Building the Kantorovich potential of four electrons on 6 sites of a square lattice

A finite lattice model has four electrons, at most two per site. The sites are A (0,0), B (2,0), C (1,1), D (2,1), E (3,1), F (1,2):

  A   B
    C D E
    F

The Coulomb pair energy 100/r is rounded to w = 100, 71, 50, 45, 32 at squared distances r² = 1, 2, 4, 5, 10. A pair on one site has w = 200. The mean occupations are ρ = A 0.2, B 0.6, C 0.6, D 0.8, E 1, F 0.8. A plan is a mixture of configurations (lists of occupied sites) with these means, and V is the least mean repulsion of any plan. No quantum state with these occupations has less.

The pair energies are
    A   B   C   D   E   F
A 200  50  71  45  32  45
B     200  71 100  71  45
C         200 100  50 100
D             200 100  71
E                 200  45
F                     200

Given any potential u on the sites, call a configuration's repulsion minus its sum of u its net energy. If c is the lowest of the 90 net energies, averaging gives V ≥ c + Σ u_i ρ_i. Start from the Hartree potential Σ_j w_ij ρ_j, rounded: u = A 217, B 360, C 387, D 446, E 395, F 358. The lowest is BDEF, with c = 432 − 360 − 446 − 395 − 358 = −1127, so V ≥ −1127 + 1529.8 = 402.8.

If every lowest configuration has at most k electrons in a set S, but ρ(S) > k, raising u on S by δ gains δ(ρ(S) − k), until a fuller configuration ties. Each step scans many sets for an S with a large gain. It lists the configurations that are lowest, then one that ties with them soonest and its present net energy.
1. S = A has ρ = 0.2 but gets none from BDEF. ADEF has 1 there, at 338 − 217 − 446 − 395 − 358 = −1078, so δ = 49. Now u = (266, 360, 387, 446, 395, 358), c = −1127, V ≥ 412.6.
2. S = ABCD has ρ = 2.2 but gets 2 from ADEF, BDEF. ACDE has 3 there, at 398 − 266 − 387 − 446 − 395 = −1096, so δ = 31. Now u = (297, 391, 418, 477, 395, 358), c = −1189, V ≥ 418.8.
3. S = CF has ρ = 1.4 but gets 1 from ACDE, ADEF, BCDE, BDEF. CDEF has 2 there, at 466 − 418 − 477 − 395 − 358 = −1182, so δ = 7. Now u = (297, 391, 425, 477, 395, 365), c = −1196, V ≥ 421.6.
4. S = ABCF has ρ = 2.2 but gets 2 from ACDE, ADEF, BCDE, BDEF, CDEF. BCEF has 3 there, at 382 − 391 − 425 − 395 − 365 = −1194, so δ = 2. Now u = (299, 393, 427, 477, 395, 367), c = −1200, V ≥ 422.

The lowest configurations can now be mixed into ρ, and such a plan attains the bound:
probability | configuration | repulsion | sum of u
0.4 | BDEF | 100 + 71 + 45 + 100 + 71 + 45 = 432 | 1632
0.2 | ACDE | 71 + 45 + 32 + 100 + 50 + 100 = 398 | 1598
0.2 | BCEF | 71 + 71 + 45 + 50 + 100 + 45 = 382 | 1582
0.2 | CDEF | 100 + 50 + 100 + 100 + 71 + 45 = 466 | 1666
Hence V = 0.4·432 + 0.2·398 + 0.2·382 + 0.2·466 = 422, which is 342.52 below the mean field, ½Σ_ij w_ij ρ_i ρ_j = 764.52. Relative to that 342.52, the gap was 5.6% initially, 2.7% after step 1, 0.93% after step 2 and 0.12% after step 3.

An error in the potential leaves the bound valid, at this price:
change | a lowest configuration | change in c | change in Σ u_i ρ_i | loss
u_E + 5 | ACDE | −5 | 5 | 0
u_E − 5 | ACDE | 5 | −5 | 0
u_D + 5 | ACDE | −5 | 4 | 1
u_D − 5 | BCEF | 0 | −4 | 4
u_F + 5 | ADEF | −5 | 4 | 1
u_F − 5 | ACDE | 0 | −4 | 4
u_B + 5 | BCDE | −5 | 3 | 2
u_B − 5 | ACDE | 0 | −3 | 3